# Completing a square for each off-diagonal term: one N–O π bond and two lone pairs of nitrous acid with its O1–N bond stretched to 1.55 Å

Nitrous acid (HNO₂, SMILES ON=O, with its heavy atoms numbered from the left), with its O1–N bond stretched from 1.33 to 1.55 Å. Bond lengths in Å: N–O3 1.19. We keep 6 electrons in 4 localized RHF/def2-SVP orbitals, and freeze the other 18. Filled in the mean field: 1 = sp(O1), 2 = π(N–O3), 3 = p(O1). Empty: 4 = π*(N–O3). Only the repulsion integrals that round to at least 40 millihartree in size are kept, and the mean field of the others is included in h.

H = Σ h_pq E_pq + ½ Σ (pq|rs) (E_pq E_rs − δ_qr E_ps), where E_pq = a†_p↑ a_q↑ + a†_p↓ a_q↓. It is defined by these rounded integrals, in units of 10 millihartree, with h_pq = h_qp and (pq|rs) = (qp|rs) = (rs|pq). Any others are zero.
h11 = −352, h22 = −224, h33 = −312, h44 = −204, h23 = −5, h24 = −12, h34 = 17
(11|11) = 90, (11|22) = 23, (11|33) = 70, (11|44) = 28, (22|22) = 60, (22|33) = 26, (22|44) = 56, (33|33) = 74, (33|44) = 31, (44|44) = 60
(13|13) = 10, (24|24) = 18
(11|24) = 5, (11|34) = −9, (22|24) = −6, (22|34) = 5, (33|24) = 5, (33|34) = −9, (44|34) = 5

Proved bounds are rounded outwards, the gaps between them come from the printed numbers, and a number after “at most” is rounded up. Means, estimates and other approximate numbers below are rounded one at a time, so a list of them can miss its exact total in the last digit, and one that shows as zero may just be small. The bounds and gains that are used to compare choices come from unrounded coefficients, so a proof with rounded ones can differ from them. Choices that are combined are tuned again together, so their gains do not simply add.

The aim is to bound the lowest energy E with three up and three down electrons from below, by using the Cauchy–Schwarz inequality to trade every term that moves electrons for terms that only count them.

## A trial state

H is small enough to diagonalize numerically, so we use the ground state and its energy to choose a short trial state, allowing up to nine configurations and 30 determinants in all. For an upper bound, mix these configurations, where |2220⟩ means a†_1↑ a†_1↓ a†_2↑ a†_2↓ a†_3↑ a†_3↓ acting on the vacuum, and so on:
φ1 = |2220⟩
φ2 = |2022⟩
The determinant |2220⟩ has the energy −2·352 − 2·224 − 2·312 + 90 + 60 + 74 + 4·23 + 4·70 + 4·26 − 2·10 = −1096. By the Slater–Condon rules, the lower triangle of ⟨φi|H + 1096|φj⟩ is
φ1: 0
φ2: 18, 80
Take ψ = 50 φ1 − 11 φ2. Then ⟨ψ|H + 1096|ψ⟩ = −10120 and ⟨ψ|ψ⟩ = 2621, so E ≤ −1096 − 10120/2621 ≤ −1099.86.

## The terms to pay for

Write a1 = a_1↑ and b1 = a_1↓, x1 = a1†a1 and y1 = b1†b1 for their occupations, x1′ = 1 − x1, and so on. Let D be the part of H that is diagonal in these occupations. The ground state can be taken even or odd under reversing all spins. Then a term and its mirror image have the same mean, so we add their coefficients, and we average over each determinant and its mirror image. Measured from −1096, D has the values
|2220⟩ 0, |22↑↓⟩ 33, |2↑2↓⟩ 36, |↑22↓⟩ 66, |2↑↓2⟩ 68, |2022⟩ 80, |↑↓22⟩ 101, |2202⟩ 138, |↑2↓2⟩ 170, |0222⟩ 226

The amplitude of a single hop can depend on the other occupations. Wherever the hop can act, we can rewrite it by using x + x′ = 1 and the fixed numbers of electrons: the x′ add up to 1 and the y′ add up to 1. We choose the form whose pieces will be cheapest, which usually means factors that are rarely 1 in ψ:
a3†a2: −10 becomes −10 y1′ − 10 y2′ − 10 y3′ − 10 y4′
a4†a2: −24 + 10 x1 + 10 y1 − 12 y2 + 10 x3 + 10 y3 becomes −6 y1′ + 16 y2′ − 6 y3′ + 4 y4′
a4†a3: 34 − 18 x1 − 18 y1 + 10 x2 + 10 y2 − 18 y3 + 10 y4 becomes 28 y1′ + 28 y3′

The rest of H is then Σ t (X + X†), with these terms.

| term | X | t | 2t ⟨X⟩ in ψ |
| --- | --- | --- | --- |
| 1 | a1†b3†b1a3 | 10 | 0.00 |
| 2 | a2†b4†b2a4 | 18 | 0.00 |
| 3 | a3†b3†b1a1 | 10 | 0.00 |
| 4 | a4†b4†b2a2 | 18 | −7.55 |
| 5 | y1′a3†a2 | −10 | 0.00 |
| 6 | y2′a3†a2 | −10 | 0.00 |
| 7 | y3′a3†a2 | −10 | 0.00 |
| 8 | y4′a3†a2 | −10 | 0.00 |
| 9 | y1′a4†a2 | −6 | 0.00 |
| 10 | y2′a4†a2 | 16 | 0.00 |
| 11 | y3′a4†a2 | −6 | 0.00 |
| 12 | y4′a4†a2 | 4 | 0.00 |
| 13 | y1′a4†a3 | 28 | 0.00 |
| 14 | y3′a4†a3 | 28 | 0.00 |

## Choosing how to factor each term

If X = ±A†B, and α and β are positive with αβ ≥ t², then
α A†A + β B†B + t (X + X†) = (αA ± tB)†(αA ± tB)/α + (β − t²/α) B†B ≥ 0.
So the term can be traded for −α A†A − β B†B, which is diagonal. In a state where these two have the means p and q, the best ratio is α/β = q/p, and the trade costs 2|t| √(pq). We want the factoring with the smallest pq, among those with at most two fermion operators in each factor. To estimate p and q, use ψ, adding 0.001 to the probability of every determinant, without normalizing again, so that none is free.

Term 2, a2†b4†b2a4:
(b4a2)†(b2a4): ⟨x2y4⟩ ≈ 0.009 and ⟨x4y2⟩ ≈ 0.009, which costs about 0.32
−(b2†a2)†(b4†a4): ⟨x2y2′⟩ ≈ 0.003 and ⟨x4y4′⟩ ≈ 0.003, which costs about 0.11
(a4†a2)†(b4†b2): ⟨x2x4′⟩ ≈ 0.9578 and ⟨y2y4′⟩ ≈ 0.9578, which costs about 34.48
(b2†b4)†(a2†a4): ⟨y2′y4⟩ ≈ 0.0502 and ⟨x2′x4⟩ ≈ 0.0502, which costs about 1.81
−(a4†b4)†(a2†b2): ⟨x4′y4⟩ ≈ 0.003 and ⟨x2′y2⟩ ≈ 0.003, which costs about 0.11
(a4†b2†)†(a2†b4†): ⟨x4′y2′⟩ ≈ 0.001 and ⟨x2′y4′⟩ ≈ 0.001, which costs about 0.04
Take (a4†b2†)†(a2†b4†).

Term 4, a4†b4†b2a2:
(b4a4)†(b2a2): ⟨x4y4⟩ ≈ 0.0552 and ⟨x2y2⟩ ≈ 0.9628, which costs about 8.30
−(b2†a4)†(b4†a2): ⟨x4y2′⟩ ≈ 0.0492 and ⟨x2y4′⟩ ≈ 0.9568, which costs about 7.81
(a2†a4)†(b4†b2): ⟨x2′x4⟩ ≈ 0.0502 and ⟨y2y4′⟩ ≈ 0.9578, which costs about 7.89
(b2†b4)†(a4†a2): ⟨y2′y4⟩ ≈ 0.0502 and ⟨x2x4′⟩ ≈ 0.9578, which costs about 7.89
−(a2†b4)†(a4†b2): ⟨x2′y4⟩ ≈ 0.0492 and ⟨x4′y2⟩ ≈ 0.9568, which costs about 7.81
(a2†b2†)†(a4†b4†): ⟨x2′y2′⟩ ≈ 0.0472 and ⟨x4′y4′⟩ ≈ 0.9548, which costs about 7.64
Take (a2†b2†)†(a4†b4†).

Term 10, y2′a4†a2:
(b2†a4)†(b2†a2): ⟨x4y2′⟩ ≈ 0.049 and ⟨x2y2′⟩ ≈ 0.003, which costs about 0.39
−(a2†b2†)†(a4†b2†): ⟨x2′y2′⟩ ≈ 0.047 and ⟨x4′y2′⟩ ≈ 0.001, which costs about 0.22
(y2′)†(a4†a2): ⟨y2′⟩ ≈ 0.05017 and ⟨x2x4′⟩ ≈ 0.95783, which costs about 7.01
(a2†a4)†(y2′): ⟨x2′x4⟩ ≈ 0.0502 and ⟨y2′⟩ ≈ 0.0502, which costs about 1.61
Take −(a2†b2†)†(a4†b2†).

Term 13, y1′a4†a3:
(b1†a4)†(b1†a3): ⟨x4y1′⟩ ≈ 0.003 and ⟨x3y1′⟩ ≈ 0.003, which costs about 0.17
−(a3†b1†)†(a4†b1†): ⟨x3′y1′⟩ ≈ 0.001 and ⟨x4′y1′⟩ ≈ 0.001, which costs about 0.06
(y1′)†(a4†a3): ⟨y1′⟩ ≈ 0.004 and ⟨x3x4′⟩ ≈ 0.958, which costs about 3.47
(a3†a4)†(y1′): ⟨x3′x4⟩ ≈ 0.004 and ⟨y1′⟩ ≈ 0.004, which costs about 0.22
Take −(a3†b1†)†(a4†b1†).

## Balancing the squares

Factor the other terms by the same rule. The bound will be the lowest value of what is left of D, so no determinant may be lowered too far. Each proof is tuned with a small margin for rounding and a slight preference for small α and β, which can lower its bound a little. With the ratios that suit ψ, |2↑2↓⟩ would be left at about −103.7. Shifting the ratios numerically, to make the lowest value as high as possible, gives these.

| term | t | X | α A†A | β B†B | slack in ψ |
| --- | --- | --- | --- | --- | --- |
| 1 | 10 | (a3†b1†)†(a1†b3†) | 10 x3′y1′ | 10 x1′y3′ | 0.00 |
| 2 | 18 | (a4†b2†)†(a2†b4†) | 18 x4′y2′ | 18 x2′y4′ | 0.00 |
| 3 | 10 | (a1†b1†)†(a3†b3†) | 10 x1′y1′ | 10 x3′y3′ | 0.00 |
| 4 | 18 | (a2†b2†)†(a4†b4†) | 72.6 x2′y2′ | 4.47 x4′y4′ | 0.06 |
| 5 | −10 | −(a2†b1†)†(a3†b1†) | 10 x2′y1′ | 10 x3′y1′ | 0.00 |
| 6 | −10 | −(a2†b2†)†(a3†b2†) | 0.77 x2′y2′ | 131 x3′y2′ | 0.04 |
| 7 | −10 | −(a2†b3†)†(a3†b3†) | 5.62 x2′y3′ | 17.8 x3′y3′ | 0.00 |
| 8 | −10 | −(a2†b4†)†(a3†b4†) | 1.62 x2′y4′ | 61.9 x3′y4′ | 0.00 |
| 9 | −6 | −(a2†b1†)†(a4†b1†) | 6 x2′y1′ | 6 x4′y1′ | 0.00 |
| 10 | 16 | −(a2†b2†)†(a4†b2†) | 11.59 x2′y2′ | 22.1 x4′y2′ | 0.54 |
| 11 | −6 | −(a2†b3†)†(a4†b3†) | 9.17 x2′y3′ | 3.93 x4′y3′ | 0.00 |
| 12 | 4 | −(a2†b4†)†(a4†b4†) | 22 x2′y4′ | 0.73 x4′y4′ | 0.70 |
| 13 | 28 | −(a3†b1†)†(a4†b1†) | 28 x3′y1′ | 28 x4′y1′ | 0.00 |
| 14 | 28 | −(a3†b3†)†(a4†b3†) | 76.1 x3′y3′ | 10.31 x4′y3′ | 0.00 |

What is left of D is
|2220⟩ −5.2, |22↑↓⟩ −5.07, |2↑2↓⟩ −4.86, |↑22↓⟩ 49, |2↑↓2⟩ −4.895, |2022⟩ −4.96, |↑↓22⟩ 93, |2202⟩ 34.1, |↑2↓2⟩ 141, |0222⟩ 216
Its lowest value gives E ≥ −1096 − 5.2 = −1101.2. That is at most 1.34 below the upper bound. The slacks in the table account for 1.34, and determinants that are left above the lowest for 0.01. Rounding accounts for the remaining −0.01.

## Looking for better squares

No ratios can do much better with these squares, because they can't rule out a mixture of determinants with about these probabilities, each including its mirror image, in which the terms lower the energy by as much as the squares allow:
|2220⟩ 0.888, |22↑↓⟩ 0.0013, |2↑2↓⟩ 0.056, |2↑↓2⟩ 0.00060, |2022⟩ 0.054, |2202⟩ 0.000039
These are rounded, and any under 0.000001 are left out, so they may not add up to exactly 1.

A new square can help only if it rules that mixture out.
- Another factoring can help only if its pq is smaller for the mixture.
- Putting 1 = a†a + aa† between A† and B, for any spin orbital, gives factors with one more fermion operator, which lower fewer determinants.
- A square of two products lets its term lower the energy, whatever its sign in ψ. If the term doesn't really lower the energy, add a third product that cancels the other two on ψ. Its cross terms change other terms' coefficients.

For each term, we scan all the other factorings, and all the ways to insert 1 just once in its present factoring, to find which cost least for the mixture. We also scan the terms' factors for a third product that cancels well. The candidates are the most promising few of each kind, judged by their costs and by the terms' signs in ψ.

With the best unrounded ratios, the squares so far give about −1101.15. Here are the candidates that the scan picks, with costs from the unrounded probabilities, and each with the rise from that when all the ratios are balanced again (computed, not proved).
1. Factor some of term 1 as −(b1†a1)†(b3†a3). Its cost for the mixture goes from 0.00 to 0.00. Rise: 0.00.
2. Factor some of term 5 as (b1†a3)†(b1†a2). Its cost for the mixture goes from 0.00 to 0.00. Rise: 0.00.
3. Square a2†b2† − a4†b2† + 0.22 a4†b4† for term 10. That term's full cost for the mixture is 1.25, and it contributes 0.00 in ψ. Rise: 1.25.
We add them in turn, largest rise first, and keep up to four that each gain more than 0.03 plus 6% of the gap to the upper bound, both alone and on top of those already kept. If together they close less than 15% of that gap, we keep none.
Take candidate 3, for a bound of about −1099.90.

We scan again, and try two candidates, but none raises the bound by as much as 0.01 (computed, not proved).

## The improved proof

With |A|² = A†A, subtract
16|a2†b2† − a4†b2† + 0.22 a4†b4†|², which takes 16 x2′y2′ + 16 x4′y2′ + 0.7744 x4′y4′ from D
That leaves t = 14.48 for term 4, t = 0 for term 10 and t = 0.48 for term 12.

| term | t | X | α A†A | β B†B | slack in ψ |
| --- | --- | --- | --- | --- | --- |
| 1 | 10 | (a3†b1†)†(a1†b3†) | 10 x3′y1′ | 10 x1′y3′ | 0.00 |
| 2 | 18 | (a4†b2†)†(a2†b4†) | 18 x4′y2′ | 18 x2′y4′ | 0.00 |
| 3 | 10 | (a1†b1†)†(a3†b3†) | 10 x1′y1′ | 10 x3′y3′ | 0.00 |
| 4 | 14.48 | (a2†b2†)†(a4†b4†) | 66.9 x2′y2′ | 3.14 x4′y4′ | 0.01 |
| 5 | −10 | −(a2†b1†)†(a3†b1†) | 10 x2′y1′ | 10 x3′y1′ | 0.00 |
| 6 | −10 | −(a2†b2†)†(a3†b2†) | 0.76 x2′y2′ | 133 x3′y2′ | 0.04 |
| 7 | −10 | −(a2†b3†)†(a3†b3†) | 6.33 x2′y3′ | 15.8 x3′y3′ | 0.00 |
| 8 | −10 | −(a2†b4†)†(a3†b4†) | 4.86 x2′y4′ | 20.6 x3′y4′ | 0.00 |
| 9 | −6 | −(a2†b1†)†(a4†b1†) | 6 x2′y1′ | 6 x4′y1′ | 0.00 |
| 11 | −6 | −(a2†b3†)†(a4†b3†) | 3.79 x2′y3′ | 9.51 x4′y3′ | 0.00 |
| 12 | 0.48 | −(a2†b4†)†(a4†b4†) | 22 x2′y4′ | 0.02 x4′y4′ | 0.02 |
| 13 | 28 | −(a3†b1†)†(a4†b1†) | 28 x3′y1′ | 28 x4′y1′ | 0.00 |
| 14 | 28 | −(a3†b3†)†(a4†b3†) | 28 x3′y3′ | 28 x4′y3′ | 0.00 |

What is left of D is
|2220⟩ −3.9344, |22↑↓⟩ 3.945, |2↑2↓⟩ −3.43, |↑22↓⟩ 49, |2↑↓2⟩ −3.56, |2022⟩ −3.66, |↑↓22⟩ 93, |2202⟩ 84.2, |↑2↓2⟩ 141, |0222⟩ 216
Its lowest value gives E ≥ −1096 − 3.9344 = −1099.9344. That is at most 0.08 below the upper bound. The slacks in the table account for 0.07, the squares of three products for 0.00, and determinants that are left above the lowest for 0.01.

## Result

So, rounding outwards, −1099.94 ≤ E ≤ −1099.86 is proved for this Hamiltonian. The window is 0.08 wide (about 0.80 millihartree), against the 3.86 by which the upper bound lies below the lowest determinant. Diagonalizing in floating point gives E ≈ −1099.90, which isn't part of the proof.

# The same method for one N–O π bond and two lone pairs of nitrous acid with its O1–N bond stretched to 1.85 Å

Nitrous acid (HNO₂, SMILES ON=O, with its heavy atoms numbered from the left), with its O1–N bond stretched from 1.33 to 1.85 Å. Bond lengths in Å: N–O3 1.19. We keep 6 electrons in 4 localized RHF/def2-SVP orbitals, and freeze the other 18. Filled in the mean field: 1 = sp(O1), 2 = π(N–O3), 3 = p(O1). Empty: 4 = π*(N–O3). Only the repulsion integrals that round to at least 30 millihartree in size are kept, and the mean field of the others is included in h.

H = Σ h_pq E_pq + ½ Σ (pq|rs) (E_pq E_rs − δ_qr E_ps), where E_pq = a†_p↑ a_q↑ + a†_p↓ a_q↓. It is defined by these rounded integrals, in units of 10 millihartree, with h_pq = h_qp and (pq|rs) = (qp|rs) = (rs|pq). Any others are zero.
h11 = −349, h22 = −216, h33 = −302, h44 = −190, h23 = −3, h24 = −8, h34 = 12
(11|11) = 89, (11|22) = 21, (11|33) = 72, (11|44) = 24, (22|22) = 60, (22|33) = 23, (22|44) = 57, (33|33) = 75, (33|44) = 26, (44|44) = 61
(13|13) = 11, (24|24) = 18
(11|24) = 4, (11|34) = −6, (22|24) = −7, (22|34) = 4, (33|24) = 3, (33|34) = −6, (44|24) = 3, (44|34) = 4

The aim is to bound the lowest energy E with three up and three down electrons from below, by using the Cauchy–Schwarz inequality to trade every term that moves electrons for terms that only count them.

## A trial state

H is small enough to diagonalize numerically, so we use the ground state and its energy to choose a short trial state, allowing up to nine configurations and 30 determinants in all. For an upper bound, mix these configurations, where |2↑2↓⟩ means a†_1↑ a†_1↓ a†_2↑ a†_3↑ a†_3↓ a†_4↓ acting on the vacuum, and so on:
φ1 = |2220⟩
φ2 = |2022⟩
φ3 = |2↑2↓⟩ − |2↓2↑⟩
φ4 = |22↑↓⟩ − |22↓↑⟩
The determinant |2220⟩ has the energy −2·349 − 2·216 − 2·302 + 89 + 60 + 75 + 4·21 + 4·72 + 4·23 − 2·11 = −1068. By the Slater–Condon rules, the lower triangle of ⟨φi|H + 1068|φj⟩ is
φ1: 0
φ2: 18, 77
φ3: −2, 18, 106
φ4: 4, 0, 6, 56
Take ψ = 50 φ1 − 12 φ2 + 3 φ3 − 3 φ4. Then ⟨ψ|H + 1068|ψ⟩ = −12258 and ⟨ψ|ψ⟩ = 2680, so E ≤ −1068 − 12258/2680 ≤ −1072.57.

## The terms to pay for

The ground state can be taken even or odd under reversing all spins. Then a term and its mirror image have the same mean, so we add their coefficients, and we average over each determinant and its mirror image. Measured from −1068, D has the values
|2220⟩ 0, |22↑↓⟩ 28, |2↑2↓⟩ 35, |2↑↓2⟩ 64, |↑22↓⟩ 67, |2022⟩ 77, |↑↓22⟩ 103, |2202⟩ 140, |↑2↓2⟩ 178, |0222⟩ 236

The amplitude of a single hop can depend on the other occupations. Wherever the hop can act, we can rewrite it by using x + x′ = 1 and the fixed numbers of electrons: the x′ add up to 1 and the y′ add up to 1. We choose the form whose pieces will be cheapest, which usually means factors that are rarely 1 in ψ:
a3†a2: −6 becomes −6 y2′ − 6 y2
a4†a2: −16 + 8 x1 + 8 y1 − 14 y2 + 6 x3 + 6 y3 + 6 y4 becomes −4 y1′ + 18 y2′ − 2 y3′ − 2 y4′
a4†a3: 24 − 12 x1 − 12 y1 + 8 x2 + 8 y2 − 12 y3 + 8 y4 becomes 24 y1′ + 4 y2′ + 24 y3′ + 4 y4′

The rest of H is then Σ t (X + X†), with these terms.

| term | X | t | 2t ⟨X⟩ in ψ |
| --- | --- | --- | --- |
| 1 | a1†b3†b1a3 | 11 | 0.00 |
| 2 | a2†b4†b2a4 | 18 | 0.12 |
| 3 | a3†b3†b1a1 | 11 | 0.00 |
| 4 | a4†b4†b2a2 | 18 | −8.06 |
| 5 | y2a3†a2 | −6 | −0.04 |
| 6 | y2′a3†a2 | −6 | 0.00 |
| 7 | y1′a4†a2 | −4 | 0.00 |
| 8 | y2′a4†a2 | 18 | −0.48 |
| 9 | y3′a4†a2 | −2 | 0.00 |
| 10 | y4′a4†a2 | −2 | −0.22 |
| 11 | y1′a4†a3 | 24 | 0.00 |
| 12 | y2′a4†a3 | 4 | 0.00 |
| 13 | y3′a4†a3 | 24 | 0.00 |
| 14 | y4′a4†a3 | 4 | −0.45 |

## Choosing how to factor each term

Term 4, a4†b4†b2a2:
(b4a4)†(b2a2): ⟨x4y4⟩ ≈ 0.0627 and ⟨x2y2⟩ ≈ 0.9486, which costs about 8.78
−(b2†a4)†(b4†a2): ⟨x4y2′⟩ ≈ 0.0567 and ⟨x2y4′⟩ ≈ 0.9392, which costs about 8.31
(a2†a4)†(b4†b2): ⟨x2′x4⟩ ≈ 0.061 and ⟨y2y4′⟩ ≈ 0.944, which costs about 8.64
(b2†b4)†(a4†a2): ⟨y2′y4⟩ ≈ 0.061 and ⟨x2x4′⟩ ≈ 0.944, which costs about 8.64
−(a2†b4)†(a4†b2): ⟨x2′y4⟩ ≈ 0.0567 and ⟨x4′y2⟩ ≈ 0.9392, which costs about 8.31
(a2†b2†)†(a4†b4†): ⟨x2′y2′⟩ ≈ 0.0547 and ⟨x4′y4′⟩ ≈ 0.9338, which costs about 8.14
Take (a2†b2†)†(a4†b4†).

Term 8, y2′a4†a2:
(b2†a4)†(b2†a2): ⟨x4y2′⟩ ≈ 0.05673 and ⟨x2y2′⟩ ≈ 0.00636, which costs about 0.68
−(a2†b2†)†(a4†b2†): ⟨x2′y2′⟩ ≈ 0.0547 and ⟨x4′y2′⟩ ≈ 0.0044, which costs about 0.56
(y2′)†(a4†a2): ⟨y2′⟩ ≈ 0.061 and ⟨x2x4′⟩ ≈ 0.944, which costs about 8.64
(a2†a4)†(y2′): ⟨x2′x4⟩ ≈ 0.061 and ⟨y2′⟩ ≈ 0.061, which costs about 2.20
Take −(a2†b2†)†(a4†b2†).

Term 11, y1′a4†a3:
(b1†a4)†(b1†a3): ⟨x4y1′⟩ ≈ 0.003 and ⟨x3y1′⟩ ≈ 0.003, which costs about 0.14
−(a3†b1†)†(a4†b1†): ⟨x3′y1′⟩ ≈ 0.001 and ⟨x4′y1′⟩ ≈ 0.001, which costs about 0.05
(y1′)†(a4†a3): ⟨y1′⟩ ≈ 0.004 and ⟨x3x4′⟩ ≈ 0.944, which costs about 2.95
(a3†a4)†(y1′): ⟨x3′x4⟩ ≈ 0.0074 and ⟨y1′⟩ ≈ 0.0040, which costs about 0.26
Take −(a3†b1†)†(a4†b1†).

Term 14, y4′a4†a3:
(b4†a4)†(b4†a3): ⟨x4y4′⟩ ≈ 0.0097 and ⟨x3y4′⟩ ≈ 0.9392, which costs about 0.76
−(a3†b4†)†(a4†b4†): ⟨x3′y4′⟩ ≈ 0.0044 and ⟨x4′y4′⟩ ≈ 0.9338, which costs about 0.51
(y4′)†(a4†a3): ⟨y4′⟩ ≈ 0.944 and ⟨x3x4′⟩ ≈ 0.944, which costs about 7.55
(a3†a4)†(y4′): ⟨x3′x4⟩ ≈ 0.0074 and ⟨y4′⟩ ≈ 0.9436, which costs about 0.67
Take −(a3†b4†)†(a4†b4†).

## Balancing the squares

Factor the other terms by the same rule. With the ratios that suit ψ, |2↑2↓⟩ would be left at about −33.5. Shifting the ratios numerically, to make the lowest value as high as possible, gives these.

| term | t | X | α A†A | β B†B | slack in ψ |
| --- | --- | --- | --- | --- | --- |
| 1 | 11 | (a3†b1†)†(a1†b3†) | 11 x3′y1′ | 11 x1′y3′ | 0.00 |
| 2 | 18 | (a4†b2†)†(a2†b4†) | 18 x4′y2′ | 18 x2′y4′ | 0.24 |
| 3 | 11 | (a1†b1†)†(a3†b3†) | 16 x1′y1′ | 7.57 x3′y3′ | 0.00 |
| 4 | 18 | (a2†b2†)†(a4†b4†) | 70.2 x2′y2′ | 4.62 x4′y4′ | 0.02 |
| 5 | −6 | −(a2†b2)†(a3†b2) | 3.03 x2′y2 | 11.9 x3′y2 | 0.01 |
| 6 | −6 | −(a2†b2†)†(a3†b2†) | 0.41 x2′y2′ | 88 x3′y2′ | 0.02 |
| 7 | −4 | −(a2†b1†)†(a4†b1†) | 4 x2′y1′ | 4 x4′y1′ | 0.00 |
| 8 | 18 | −(a2†b2†)†(a4†b2†) | 11.41 x2′y2′ | 28.4 x4′y2′ | 0.22 |
| 9 | −2 | −(a2†b3†)†(a4†b3†) | 9.3 x2′y3′ | 0.44 x4′y3′ | 0.00 |
| 10 | −2 | −(a2†b4†)†(a4†b4†) | 12 x2′y4′ | 0.34 x4′y4′ | 0.13 |
| 11 | 24 | −(a3†b1†)†(a4†b1†) | 24 x3′y1′ | 24 x4′y1′ | 0.00 |
| 12 | 4 | −(a3†b2†)†(a4†b2†) | 37 x3′y2′ | 0.44 x4′y2′ | 0.00 |
| 13 | 24 | −(a3†b3†)†(a4†b3†) | 125 x3′y3′ | 4.61 x4′y3′ | 0.02 |
| 14 | 4 | −(a3†b4†)†(a4†b4†) | 49 x3′y4′ | 0.33 x4′y4′ | 0.02 |

What is left of D is
|2220⟩ −5.29, |22↑↓⟩ −4.975, |2↑2↓⟩ −4.935, |2↑↓2⟩ −4.665, |↑22↓⟩ 53, |2022⟩ −5.02, |↑↓22⟩ 99.485, |2202⟩ −4.47, |↑2↓2⟩ 149.05, |0222⟩ 220
Its lowest value gives E ≥ −1068 − 5.29 = −1073.29. That is at most 0.72 below the upper bound. The slacks in the table account for 0.68, and determinants that are left above the lowest for 0.02. Rounding accounts for the remaining 0.02.

## Looking for better squares

No ratios can do much better with these squares, because they can't rule out a mixture of determinants with about these probabilities, each including its mirror image, in which the terms lower the energy by as much as the squares allow:
|2220⟩ 0.884, |22↑↓⟩ 0.011, |2↑2↓⟩ 0.046, |2↑↓2⟩ 0.00053, |2022⟩ 0.058, |2202⟩ 0.00019
These are rounded, and any under 0.000001 are left out, so they may not add up to exactly 1.

With the best unrounded ratios, the squares so far give about −1073.24. Here are the candidates that the scan picks, with costs from the unrounded probabilities, and each with the rise from that when all the ratios are balanced again (computed, not proved).
1. Factor some of term 1 as −(b1†a1)†(b3†a3). Its cost for the mixture goes from 0.00 to 0.00. Rise: 0.00.
2. Square a4†b2† + a2†b4† − 0.5 a2†b2† for term 2. That term's full cost for the mixture is 0.82, and it contributes 0.12 in ψ. Rise: 0.62.
3. Insert y3 + y3′ in term 5, for −(a2†b3b2)†(a3†b3b2) − (a2†b3†b2)†(a3†b3†b2). Its cost for the mixture goes from 0.14 to 0.14. Rise: 0.00.
4. Factor some of term 7 as (b1†a4)†(b1†a2). Its cost for the mixture goes from 0.00 to 0.00. Rise: 0.00.
5. Square a2†b2† − a4†b2† + 0.18 a4†b4† for term 8. That term's full cost for the mixture is 1.31, and it contributes −0.48 in ψ. Rise: 0.00.
6. Square a3†b2† − a4†b2† + 0.25 a2†b2† for term 12. That term's full cost for the mixture is 0.02, and it contributes 0.00 in ψ. Rise: 0.00.
Take candidate 2, for a bound of about −1072.62.

We scan again, and try five candidates, but none raises the bound by as much as 0.01 (computed, not proved).

## The improved proof

With |A|² = A†A, subtract
18|a4†b2† + a2†b4† − 0.5 a2†b2†|², which takes 18 x4′y2′ + 18 x2′y4′ + 4.5 x2′y2′ from D
That leaves t = 0 for term 2 and t = 0 for term 8.

| term | t | X | α A†A | β B†B | slack in ψ |
| --- | --- | --- | --- | --- | --- |
| 1 | 11 | (a3†b1†)†(a1†b3†) | 11 x3′y1′ | 11 x1′y3′ | 0.00 |
| 3 | 11 | (a1†b1†)†(a3†b3†) | 14 x1′y1′ | 8.65 x3′y3′ | 0.00 |
| 4 | 18 | (a2†b2†)†(a4†b4†) | 76.5 x2′y2′ | 4.24 x4′y4′ | 0.01 |
| 5 | −6 | −(a2†b2)†(a3†b2) | 7.45 x2′y2 | 4.84 x3′y2 | 0.00 |
| 6 | −6 | −(a2†b2†)†(a3†b2†) | 0.36 x2′y2′ | 102 x3′y2′ | 0.02 |
| 7 | −4 | −(a2†b1†)†(a4†b1†) | 4 x2′y1′ | 4 x4′y1′ | 0.00 |
| 9 | −2 | −(a2†b3†)†(a4†b3†) | 10 x2′y3′ | 0.4 x4′y3′ | 0.00 |
| 10 | −2 | −(a2†b4†)†(a4†b4†) | 34 x2′y4′ | 0.12 x4′y4′ | 0.00 |
| 11 | 24 | −(a3†b1†)†(a4†b1†) | 24 x3′y1′ | 24 x4′y1′ | 0.00 |
| 12 | 4 | −(a3†b2†)†(a4†b2†) | 16.7 x3′y2′ | 0.96 x4′y2′ | 0.00 |
| 13 | 24 | −(a3†b3†)†(a4†b3†) | 130 x3′y3′ | 4.44 x4′y3′ | 0.01 |
| 14 | 4 | −(a3†b4†)†(a4†b4†) | 55 x3′y4′ | 0.3 x4′y4′ | 0.02 |

What is left of D is
|2220⟩ −4.66, |22↑↓⟩ −4.34, |2↑2↓⟩ −4.205, |2↑↓2⟩ −4.075, |↑22↓⟩ 53, |2022⟩ −4.36, |↑↓22⟩ 97.275, |2202⟩ −3.49, |↑2↓2⟩ 152.58, |0222⟩ 222
Its lowest value gives E ≥ −1068 − 4.66 = −1072.66. That is at most 0.09 below the upper bound. The slacks in the table account for 0.06, the squares of three products for 0.00, and determinants that are left above the lowest for 0.02. Rounding accounts for the remaining 0.01.

## Result

So −1072.66 ≤ E ≤ −1072.57 is proved for this Hamiltonian. The window is 0.09 wide (about 0.90 millihartree), against the 4.57 by which the upper bound lies below the lowest determinant. Diagonalizing in floating point gives E ≈ −1072.60, which isn't part of the proof.

# The same method for one N–O π bond and two lone pairs of nitrous acid with its O1–N bond stretched to 2.20 Å

Nitrous acid (HNO₂, SMILES ON=O, with its heavy atoms numbered from the left), with its O1–N bond stretched from 1.33 to 2.20 Å. Bond lengths in Å: N–O3 1.19. We keep 6 electrons in 4 localized RHF/def2-SVP orbitals, and freeze the other 18. Filled in the mean field: 1 = sp(O1), 2 = π(N–O3), 3 = p(O1). Empty: 4 = π*(N–O3). Only the repulsion integrals that round to at least 40 millihartree in size are kept, and the mean field of the others is included in h.

H = Σ h_pq E_pq + ½ Σ (pq|rs) (E_pq E_rs − δ_qr E_ps), where E_pq = a†_p↑ a_q↑ + a†_p↓ a_q↓. It is defined by these rounded integrals, in units of 10 millihartree, with h_pq = h_qp and (pq|rs) = (qp|rs) = (rs|pq). Any others are zero.
h11 = −344, h22 = −209, h33 = −294, h44 = −178, h23 = −1, h24 = 7, h34 = 11
(11|11) = 87, (11|22) = 19, (11|33) = 72, (11|44) = 21, (22|22) = 61, (22|33) = 20, (22|44) = 57, (33|33) = 76, (33|44) = 22, (44|44) = 62
(13|13) = 12, (24|24) = 18
(11|34) = −4, (22|24) = −7, (33|34) = −4

The aim is to bound the lowest energy E with three up and three down electrons from below, by using the Cauchy–Schwarz inequality to trade every term that moves electrons for terms that only count them.

## A trial state

H is small enough to diagonalize numerically, so we use the ground state and its energy to choose a short trial state, allowing up to nine configurations and 30 determinants in all. For an upper bound, mix these configurations, where |2↑2↓⟩ means a†_1↑ a†_1↓ a†_2↑ a†_3↑ a†_3↓ a†_4↓ acting on the vacuum, and so on:
φ1 = |2220⟩
φ2 = |2022⟩
φ3 = |2↑2↓⟩ − |2↓2↑⟩
φ4 = |22↑↓⟩ − |22↓↑⟩
The determinant |2220⟩ has the energy −2·344 − 2·209 − 2·294 + 87 + 61 + 76 + 4·19 + 4·72 + 4·20 − 2·12 = −1050. By the Slater–Condon rules, the lower triangle of ⟨φi|H + 1050|φj⟩ is
φ1: 0
φ2: 18, 79
φ3: 0, 14, 106
φ4: −2, 0, 2, 56
Take ψ = 100 φ1 − 22 φ2 + 3 φ3 + 3 φ4. Then ⟨ψ|H + 1050|ψ⟩ = −42518 and ⟨ψ|ψ⟩ = 10520, so E ≤ −1050 − 42518/10520 ≤ −1054.04.

## The terms to pay for

The ground state can be taken even or odd under reversing all spins. Then a term and its mirror image have the same mean, so we add their coefficients, and we average over each determinant and its mirror image. Measured from −1050, D has the values
|2220⟩ 0, |22↑↓⟩ 28, |2↑2↓⟩ 35, |2↑↓2⟩ 66, |↑22↓⟩ 70, |2022⟩ 79, |↑↓22⟩ 108, |2202⟩ 150, |↑2↓2⟩ 189, |0222⟩ 247

The amplitude of a single hop can depend on the other occupations. Wherever the hop can act, we can rewrite it by using x + x′ = 1 and the fixed numbers of electrons: the x′ add up to 1 and the y′ add up to 1. We choose the form whose pieces will be cheapest, which usually means factors that are rarely 1 in ψ:
a3†a2: −2 becomes −2 y2′ − 2 y2
a4†a2: 14 − 14 y2 becomes 14 y2′
a4†a3: 22 − 8 x1 − 8 y1 − 8 y3 becomes 6 y1′ − 2 y2′ + 6 y3′ − 2 y4′

The rest of H is then Σ t (X + X†), with these terms.

| term | X | t | 2t ⟨X⟩ in ψ |
| --- | --- | --- | --- |
| 1 | a1†b3†b1a3 | 12 | 0.00 |
| 2 | a2†b4†b2a4 | 18 | 0.03 |
| 3 | a3†b3†b1a1 | 12 | 0.00 |
| 4 | a4†b4†b2a2 | 18 | −7.53 |
| 5 | y2a3†a2 | −2 | 0.00 |
| 6 | y2′a3†a2 | −2 | 0.00 |
| 7 | y2′a4†a2 | 14 | −0.18 |
| 8 | y1′a4†a3 | 6 | 0.00 |
| 9 | y2′a4†a3 | −2 | 0.00 |
| 10 | y3′a4†a3 | 6 | 0.00 |
| 11 | y4′a4†a3 | −2 | −0.11 |

## Choosing how to factor each term

Term 2, a2†b4†b2a4:
(b4a2)†(b2a4): ⟨x2y4⟩ ≈ 0.0107 and ⟨x4y2⟩ ≈ 0.0107, which costs about 0.39
−(b2†a2)†(b4†a4): ⟨x2y2′⟩ ≈ 0.0039 and ⟨x4y4′⟩ ≈ 0.0047, which costs about 0.15
(a4†a2)†(b4†b2): ⟨x2x4′⟩ ≈ 0.9563 and ⟨y2y4′⟩ ≈ 0.9563, which costs about 34.43
(b2†b4)†(a2†a4): ⟨y2′y4⟩ ≈ 0.0509 and ⟨x2′x4⟩ ≈ 0.0509, which costs about 1.83
−(a4†b4)†(a2†b2): ⟨x4′y4⟩ ≈ 0.0047 and ⟨x2′y2⟩ ≈ 0.0039, which costs about 0.15
(a4†b2†)†(a2†b4†): ⟨x4′y2′⟩ ≈ 0.002 and ⟨x2′y4′⟩ ≈ 0.002, which costs about 0.07
Take (a4†b2†)†(a2†b4†).

Term 4, a4†b4†b2a2:
(b4a4)†(b2a2): ⟨x4y4⟩ ≈ 0.055 and ⟨x2y2⟩ ≈ 0.961, which costs about 8.28
−(b2†a4)†(b4†a2): ⟨x4y2′⟩ ≈ 0.0490 and ⟨x2y4′⟩ ≈ 0.9544, which costs about 7.79
(a2†a4)†(b4†b2): ⟨x2′x4⟩ ≈ 0.0509 and ⟨y2y4′⟩ ≈ 0.9563, which costs about 7.94
(b2†b4)†(a4†a2): ⟨y2′y4⟩ ≈ 0.0509 and ⟨x2x4′⟩ ≈ 0.9563, which costs about 7.94
−(a2†b4)†(a4†b2): ⟨x2′y4⟩ ≈ 0.0490 and ⟨x4′y2⟩ ≈ 0.9544, which costs about 7.79
(a2†b2†)†(a4†b4†): ⟨x2′y2′⟩ ≈ 0.047 and ⟨x4′y4′⟩ ≈ 0.952, which costs about 7.61
Take (a2†b2†)†(a4†b4†).

Term 7, y2′a4†a2:
(b2†a4)†(b2†a2): ⟨x4y2′⟩ ≈ 0.049008 and ⟨x2y2′⟩ ≈ 0.003856, which costs about 0.38
−(a2†b2†)†(a4†b2†): ⟨x2′y2′⟩ ≈ 0.0470 and ⟨x4′y2′⟩ ≈ 0.0019, which costs about 0.26
(y2′)†(a4†a2): ⟨y2′⟩ ≈ 0.051 and ⟨x2x4′⟩ ≈ 0.956, which costs about 6.18
(a2†a4)†(y2′): ⟨x2′x4⟩ ≈ 0.05086 and ⟨y2′⟩ ≈ 0.05086, which costs about 1.42
Take −(a2†b2†)†(a4†b2†).

Term 8, y1′a4†a3:
(b1†a4)†(b1†a3): ⟨x4y1′⟩ ≈ 0.003 and ⟨x3y1′⟩ ≈ 0.003, which costs about 0.04
−(a3†b1†)†(a4†b1†): ⟨x3′y1′⟩ ≈ 0.001 and ⟨x4′y1′⟩ ≈ 0.001, which costs about 0.01
(y1′)†(a4†a3): ⟨y1′⟩ ≈ 0.004 and ⟨x3x4′⟩ ≈ 0.956, which costs about 0.74
(a3†a4)†(y1′): ⟨x3′x4⟩ ≈ 0.005 and ⟨y1′⟩ ≈ 0.004, which costs about 0.05
Take −(a3†b1†)†(a4†b1†).

## Balancing the squares

Factor the other terms by the same rule. With the ratios that suit ψ, |2↑2↓⟩ would be left at about −20.0. Shifting the ratios numerically, to make the lowest value as high as possible, gives these.

| term | t | X | α A†A | β B†B | slack in ψ |
| --- | --- | --- | --- | --- | --- |
| 1 | 12 | (a3†b1†)†(a1†b3†) | 12 x3′y1′ | 12 x1′y3′ | 0.00 |
| 2 | 18 | (a4†b2†)†(a2†b4†) | 18 x4′y2′ | 18 x2′y4′ | 0.06 |
| 3 | 12 | (a1†b1†)†(a3†b3†) | 12 x1′y1′ | 12 x3′y3′ | 0.00 |
| 4 | 18 | (a2†b2†)†(a4†b4†) | 78.1 x2′y2′ | 4.15 x4′y4′ | 0.01 |
| 5 | −2 | −(a2†b2)†(a3†b2) | 0.89 x2′y2 | 4.54 x3′y2 | 0.01 |
| 6 | −2 | −(a2†b2†)†(a3†b2†) | 0.1 x2′y2′ | 44 x3′y2′ | 0.00 |
| 7 | 14 | −(a2†b2†)†(a4†b2†) | 4.79 x2′y2′ | 41 x4′y2′ | 0.08 |
| 8 | 6 | −(a3†b1†)†(a4†b1†) | 6 x3′y1′ | 6 x4′y1′ | 0.00 |
| 9 | −2 | −(a3†b2†)†(a4†b2†) | 15 x3′y2′ | 0.27 x4′y2′ | 0.00 |
| 10 | 6 | −(a3†b3†)†(a4†b3†) | 20 x3′y3′ | 1.8 x4′y3′ | 0.00 |
| 11 | −2 | −(a3†b4†)†(a4†b4†) | 57 x3′y4′ | 0.08 x4′y4′ | 0.01 |

What is left of D is
|2220⟩ −4.23, |22↑↓⟩ −3.67, |2↑2↓⟩ −4.08, |2↑↓2⟩ 36.055, |↑22↓⟩ 67, |2022⟩ −3.99, |↑↓22⟩ 107.555, |2202⟩ 113.46, |↑2↓2⟩ 171.73, |0222⟩ 235
Its lowest value gives E ≥ −1050 − 4.23 = −1054.23. That is at most 0.19 below the upper bound. The slacks in the table account for 0.17, and determinants that are left above the lowest for 0.01. Rounding accounts for the remaining 0.01.

## Looking for better squares

No ratios can do much better with these squares, because they can't rule out a mixture of determinants with about these probabilities, each including its mirror image, in which the terms lower the energy by as much as the squares allow:
|2220⟩ 0.937, |22↑↓⟩ 0.0021, |2↑2↓⟩ 0.011, |2↑↓2⟩ 0.000036, |2022⟩ 0.049, |2202⟩ 0.0000017
These are rounded, and any under 0.000001 are left out, so they may not add up to exactly 1.

With the best unrounded ratios, the squares so far give about −1054.20. Here are the candidates that the scan picks, with costs from the unrounded probabilities, and each with the rise from that when all the ratios are balanced again (computed, not proved).
1. Factor some of term 1 as −(b1†a1)†(b3†a3). Its cost for the mixture goes from 0.00 to 0.00. Rise: 0.00.
2. Square a4†b2† + a2†b4† − 0.27 a2†b2† for term 2. That term's full cost for the mixture is 0.20, and it contributes 0.03 in ψ. Rise: 0.15.
3. Factor some of term 3 as −(b1†a3)†(b3†a1). Its cost for the mixture goes from 0.00 to 0.00. Rise: 0.00.
4. Insert y1 + y1′ in term 5, for −(a2†b2b1)†(a3†b2b1) − (a2†b1†b2)†(a3†b1†b2). Its cost for the mixture goes from 0.01 to 0.01. Rise: 0.00.
5. Square a3†b2† + a4†b2† − 0.14 a2†b2† for term 9. That term's full cost for the mixture is 0.00, and it contributes 0.00 in ψ. Rise: 0.00.
Take candidate 2, for a bound of about −1054.05.

We scan again, and try four candidates, but none raises the bound by as much as 0.01 (computed, not proved).

## The improved proof

With |A|² = A†A, subtract
21|a4†b2† + a2†b4† − 0.27 a2†b2†|², which takes 21 x4′y2′ + 21 x2′y4′ + 1.5309 x2′y2′ from D
That leaves t = −3 for term 2 and t = 2.66 for term 7.

| term | t | X | α A†A | β B†B | slack in ψ |
| --- | --- | --- | --- | --- | --- |
| 1 | 12 | (a3†b1†)†(a1†b3†) | 12 x3′y1′ | 12 x1′y3′ | 0.00 |
| 2 | −3 | (a4†b2†)†(a2†b4†) | 3 x4′y2′ | 3 x2′y4′ | 0.00 |
| 3 | 12 | (a1†b1†)†(a3†b3†) | 12 x1′y1′ | 12 x3′y3′ | 0.00 |
| 4 | 18 | (a2†b2†)†(a4†b4†) | 80.9 x2′y2′ | 4.01 x4′y4′ | 0.01 |
| 5 | −2 | −(a2†b2)†(a3†b2) | 2.9 x2′y2 | 1.38 x3′y2 | 0.01 |
| 6 | −2 | −(a2†b2†)†(a3†b2†) | 0.1 x2′y2′ | 43 x3′y2′ | 0.00 |
| 7 | 2.66 | −(a2†b2†)†(a4†b2†) | 0.28 x2′y2′ | 26 x4′y2′ | 0.00 |
| 8 | 6 | −(a3†b1†)†(a4†b1†) | 6 x3′y1′ | 6 x4′y1′ | 0.00 |
| 9 | −2 | −(a3†b2†)†(a4†b2†) | 4.41 x3′y2′ | 0.91 x4′y2′ | 0.00 |
| 10 | 6 | −(a3†b3†)†(a4†b3†) | 19.2 x3′y3′ | 1.88 x4′y3′ | 0.00 |
| 11 | −2 | −(a3†b4†)†(a4†b4†) | 60 x3′y4′ | 0.07 x4′y4′ | 0.00 |

What is left of D is
|2220⟩ −4.08, |22↑↓⟩ −3.63, |2↑2↓⟩ −3.905, |2↑↓2⟩ 40.845, |↑22↓⟩ 67, |2022⟩ −3.8109, |↑↓22⟩ 106.55, |2202⟩ 117.42, |↑2↓2⟩ 173.31, |0222⟩ 235
Its lowest value gives E ≥ −1050 − 4.08 = −1054.08. That is at most 0.04 below the upper bound. The slacks in the table account for 0.02, the squares of three products for 0.00, and determinants that are left above the lowest for 0.01. Rounding accounts for the remaining 0.01.

## Result

So −1054.08 ≤ E ≤ −1054.04 is proved for this Hamiltonian. The window is 0.04 wide (about 0.40 millihartree), against the 4.04 by which the upper bound lies below the lowest determinant. Diagonalizing in floating point gives E ≈ −1054.05, which isn't part of the proof.